The three lowest ³S levels of C⁴⁺, with all forces screened at κ = 0.1

Two electrons move in continuous space around a fixed nucleus of charge 6. In atomic units,
H = p₁²/2 + p₂²/2 − 6exp(−0.1r₁)/r₁ − 6exp(−0.1r₂)/r₂ + exp(−0.1r₁₂)/r₁₂.
The ³S sector has L = 0, even parity and antisymmetry in the positions of 1 and 2. Its continuum starts at E∞, the screened 1s energy of C⁵⁺. Enclose its lowest levels E₁ ≤ E₂ ≤ E₃, relative to the binding energies Bₖ = E∞ − Eₖ, taking the bound on E₄ from a homotopy.

Bounds and the final ranges are rounded outwards (lower ends down, upper ends up), but Ritz values along the path to the nearest. Gaps, shortfalls and margins come from the printed numbers, unless stated otherwise.

The start. Dropping exp(−0.1r₁₂)/r₁₂ leaves H(0), two electrons in −6exp(−0.1r)/r. Counting nodes in interval arithmetic gives −17.407418518 ≤ E∞ ≤ −17.407418517. Every other orbital lies above −4.0, and twice that exceeds E∞, so below E∞ one electron stays in 1s. Screening raises a level by between 0 and 0.6:
orbital | Coulomb | screened ≥ | Coulomb + 0.6
2s | −4.50000 | −3.92892 | −3.90000
3s | −2.00000 | −1.46248 | −1.40000
4s | −1.12500 | −0.63054 | −0.52500
5s | −0.72000 | −0.27543 | −0.12000
6s | −0.50000 | −0.10978 | 0.10000
7s | −0.36735 | −0.03374 | 0.23265
Adding E∞, the lowest ³S levels of H(0) are at least −21.3364 (1s2s), −18.8699 (1s3s), −18.0380 (1s4s), −17.6829 (1s5s), −17.5172 (1s6s) and −17.4412 (1s7s).

The homotopy. H(t) = H(0) + t exp(−0.1r₁₂)/r₁₂ increases with t, so a lower bound on a level holds for all later t. Each step picks a t at which level j is still under the known bound ρ on level j + 1, and bounds level j by Temple's inequality, Eⱼ ≥ ⟨H⟩ − σ²/(ρ − ⟨H⟩), for a function of 87 terms with variance σ². It starts from H(0)'s level 6, and rounds each bound down:
t | known | ⟨H(t)⟩ | σ² | new
1 | E₆ ≥ −17.4412 | −17.46178 | 8.36e-6 | E₅ ≥ −17.4622
1 | E₅ ≥ −17.4622 | −17.56520 | 6.17e-4 | E₄ ≥ −17.5712
So the index falls from 6 to 4, and that level's Ritz value at t = 1 is −17.5710.

The lowest Ritz values along the path, in the homotopy's space of 87 terms:
t | E₁ | E₂ | E₃ | E₄ | E₅
0 | −21.3363 | −18.8699 | −18.0379 | −17.6828 | −17.5172
0.25 | −21.0818 | −18.7554 | −17.9799 | −17.6522 | −17.5015
0.5 | −20.8332 | −18.6449 | −17.9245 | −17.6234 | −17.4870
0.75 | −20.5908 | −18.5386 | −17.8718 | −17.5963 | −17.4738
1 | −20.3545 | −18.4363 | −17.8217 | −17.5710 | −17.4618

Temple and Lehmann. Take the bound on E₄ as ρ = −17.5712. No level lies between E₃ and ρ, so (H − E₃)(H + 17.5712) ≥ 0. Any ψ with ⟨H⟩ < −17.5712 and variance σ² then gives E₃ ≥ ⟨H⟩ − σ²/(−17.5712 − ⟨H⟩). Temple's bound uses the third Rayleigh–Ritz function, and Lehmann's the function that maximizes the right-hand side, among
ψ = P(Ω) exp(−6r₁ − 1.2r₂) + P(Ω − 2) exp(−9r₁ − 9r₂) − (1 ↔ 2),
where each P(n) is any polynomial of degree n in r₁, r₂, r₁₂ (absent for n < 0). The table gives the Ritz upper bound, that function's variance, the two lower bounds, and the gap from Lehmann to Ritz.
Ω | terms | Ritz | σ² | Temple | Lehmann | gap/B₃ | seconds
1 | 4 | 0.84 | 180 | – | – | – | 0.04
2 | 10 | −16.91 | 49.4 | – | – | – | 0.07
3 | 21 | −17.820 | 0.0718 | −18.11 | −17.833 | 0.031 | 0.2
4 | 38 | −17.8214 | 0.0192 | −17.899 | −17.8235 | 0.0051 | 0.4
5 | 63 | −17.82170 | 7.60e-4 | −17.8248 | −17.82195 | 6.0e-4 | 1
6 | 97 | −17.821710 | 9.72e-5 | −17.82210 | −17.821767 | 1.4e-4 | 2
7 | 142 | −17.8217114 | 1.20e-5 | −17.821760 | −17.8217200 | 2.1e-5 | 5
8 | 199 | −17.82171145 | 1.72e-6 | −17.8217184 | −17.8217127 | 3.0e-6 | 9
Up to Ω = 2 the Ritz value exceeds −17.5712, so no lower bound is given. At Ω = 3, by the unrounded values, Lehmann gives up about 8.0e-4 in ⟨H⟩ to cut σ² from 0.0718 to 0.00315. Interval arithmetic certifies −17.8217127 ≤ E₃ ≤ −17.82171145, and the upper bound gives the scale B₃ ≈ 0.4143.

A certificate of 10 terms:
ψ = (1 − 5.253r₂ − 0.09854r₁₂ + 5.256r₂² + 0.04963r₁₂² − 1.384r₂³ − 0.006966r₁₂³ + 0.05915r₂⁴) exp(−6r₁ − 1.2r₂) + (0.4186r₂ + 2.121r₂²) exp(−9r₁ − 9r₂) − (1 ↔ 2)
has ⟨H⟩ ≈ −17.82067 and σ² ≈ 0.00181. Subtracting 0.00181/0.24947 gives E₃ ≥ −17.8280, which is 0.015 B₃ short of the upper bound. Refitting without each term in turn, with unrounded coefficients, multiplies the shortfall by 4.5, 7.4, 3.5, 6.6, 2.6, 4.0, 1.9, 1.5, 1.4, 1.3.

Where the slack in E₃ is. By quadrature, each range of the larger distance holds these shares of the Ritz function's probability and variance:
max(r₁, r₂) | probability at Ω = 6 | σ² at Ω = 3 | σ² at Ω = 6
below 0.08 | < 0.1% | 9.7% | 17.6%
0.08 to 0.6 | 0.9% | 79.6% | 63.2%
0.6 to 5 | 50.4% | 9.8% | 16.8%
5 to 10 | 48.5% | 0.9% | 2.0%
above 10 | 0.2% | < 0.1% | 0.4%

Level 2. The lower bound on E₃, rounded down, now serves as ρ = −17.822, with
ψ = P(Ω) exp(−6r₁ − 1.7r₂) + P(Ω − 2) exp(−9r₁ − 9r₂) − (1 ↔ 2).
Ω | terms | Ritz | σ² | Temple | Lehmann | gap/B₂ | seconds
1 | 4 | −17.1 | 66.9 | – | – | – | 0.05
2 | 10 | −18.4361 | 0.0144 | −18.460 | −18.4427 | 0.0064 | 0.08
3 | 21 | −18.4362 | 0.00329 | −18.4416 | −18.4377 | 0.0015 | 0.3
4 | 38 | −18.43631 | 2.06e-4 | −18.43665 | −18.43653 | 2.1e-4 | 0.5
5 | 63 | −18.436315 | 8.33e-5 | −18.43646 | −18.436360 | 4.4e-5 | 1
6 | 97 | −18.4363158 | 1.68e-5 | −18.436344 | −18.4363255 | 9.4e-6 | 3
7 | 142 | −18.43631584 | 2.69e-6 | −18.4363203 | −18.4363171 | 1.2e-6 | 5
Up to Ω = 1 the Ritz value exceeds −17.822, so no lower bound is given. At Ω = 2, by the unrounded values, Lehmann gives up about 2.2e-4 in ⟨H⟩ to cut σ² from 0.0144 to 0.00417. So −18.4363171 ≤ E₂ ≤ −18.43631584, and the upper bound gives the scale B₂ ≈ 1.029.

A certificate of 9 terms:
ψ = (1 − 4.4r₂ − 0.15r₁₂ + 2.9r₂² − 0.0017r₁r₁₂ + 0.073r₁₂² − 0.062r₂³ − 0.0092r₁₂³) exp(−6r₁ − 1.7r₂) + (1.2r₂r₁₂) exp(−9r₁ − 9r₂) − (1 ↔ 2)
has ⟨H⟩ ≈ −18.43608 and σ² ≈ 0.00241. Subtracting 0.00241/0.61408 gives E₂ ≥ −18.4401, which is 0.0037 B₂ short of the upper bound. Refitted without each term in turn, the shortfall grows by factors of 22, 28, 4.7, 15, 1.0, 2.3, 1.1, 1.3, 1.9.

Uncertified moments of three trial functions for E₂, where a cusp is the mean logarithmic slope of ψ at contact:
function | Ritz, Ω = 2 | Lehmann, Ω = 2 | Ritz, Ω = 7
⟨r₁⟩ = ⟨r₂⟩ | 1.427 | 1.433 | 1.423
⟨r₁₂⟩ | 2.621 | 2.632 | 2.612
⟨1/r₁₂⟩ | 0.4858 | 0.4806 | 0.4888
cusp in r₁ (Kato's value: −6) | −6.000 | −6.000 | −6.000

Level 1. The lower bound on E₂, rounded down, now serves as ρ = −18.44, with
ψ = P(Ω) exp(−6r₁ − 3.2r₂) + P(Ω − 2) exp(−9r₁ − 9r₂) − (1 ↔ 2).
Ω | terms | Ritz | σ² | Temple | Lehmann | gap/B₁ | seconds
0 | 1 | −17.7 | 148 | – | – | – | 0.03
1 | 4 | −20.29 | 2.42 | −21.6 | −20.52 | 0.078 | 0.05
2 | 10 | −20.3526 | 0.104 | −20.407 | −20.3574 | 0.0016 | 0.08
3 | 21 | −20.35444 | 0.00462 | −20.3569 | −20.35460 | 5.4e-5 | 0.3
4 | 38 | −20.3544894 | 5.88e-5 | −20.354521 | −20.354504 | 5.0e-6 | 0.5
6 | 97 | −20.35448980 | 2.68e-6 | −20.3544912 | −20.35449044 | 2.2e-7 | 2
Up to Ω = 0 the Ritz value exceeds −18.44, so no lower bound is given. At Ω = 2, by the unrounded values, Lehmann gives up about 0.0048 in ⟨H⟩ to cut σ² from 0.104 to 0.0182. So −20.35449044 ≤ E₁ ≤ −20.35448980, and the upper bound gives the scale B₁ ≈ 2.947.

A certificate of 8 terms:
ψ = (1 + 2.8r₁ + 0.44r₁₂ + 7.2r₂² − 4.2r₁r₂ + 1.2r₁r₁₂ + 0.89r₁r₂² − 0.065r₂r₁₂²) exp(−6r₁ − 3.2r₂) − (1 ↔ 2)
has ⟨H⟩ ≈ −20.35004 and σ² ≈ 0.0130. Subtracting 0.0130/1.91004 gives E₁ ≥ −20.3569, which is 8.2e-4 B₁ short of the upper bound. Refitted without each term in turn, the shortfall grows by factors of 18, 16, 9.6, 1500, 13, 4.9, 3.7, 1.4.

What mattered for E₁. With the space at Ω = 4 restricted in one way at a time, the unrounded bounds lie this far from the unrounded Ritz value at Ω = 6, in units of B₁:
restriction | terms | Ritz above | Lehmann below
full space | 38 | 1.2e-7 | 4.6e-6
without exp(−9r₁ − 9r₂) | 35 | 1.8e-7 | 6.9e-6
no r₁₂ in P | 17 | 5.8e-4 | 0.0092
even powers of r₁₂ in P | 24 | 4.0e-5 | 0.0020
P linear in r₁₂ | 28 | 8.1e-6 | 3.2e-4
P quadratic in r₁₂ | 34 | 3.6e-7 | 2.3e-5

What the starting level buys:
start at t = 0 | steps in t | E₄ ≥ | margin over E₃'s upper bound, in B₃
E₄ ≥ −17.6829 | none | −17.6829 | 0.34
E₅ ≥ −17.5172 | 1 | −17.5715 | 0.60
E₆ ≥ −17.4412 | 1, 1 | −17.5712 | 0.60

What follows. One unit of energy is about 27.211 eV, and the approximate values come from the lower ends. The last 2 columns show how far each lower bound falls short of the best upper one, divided by that level's scale.
k | Bₖ | ≈ Bₖ in eV | H(0) | Lehmann
1 | 2.94707128 to 2.94707193 | 80.2 | 0.33 | 2.2e-7
2 | 1.02889732 to 1.02889859 | 28.0 | 0.42 | 1.2e-6
3 | 0.41429293 to 0.41429419 | 11.3 | 0.52 | 3.0e-6
The fourth ³S level is bound by at most 0.17.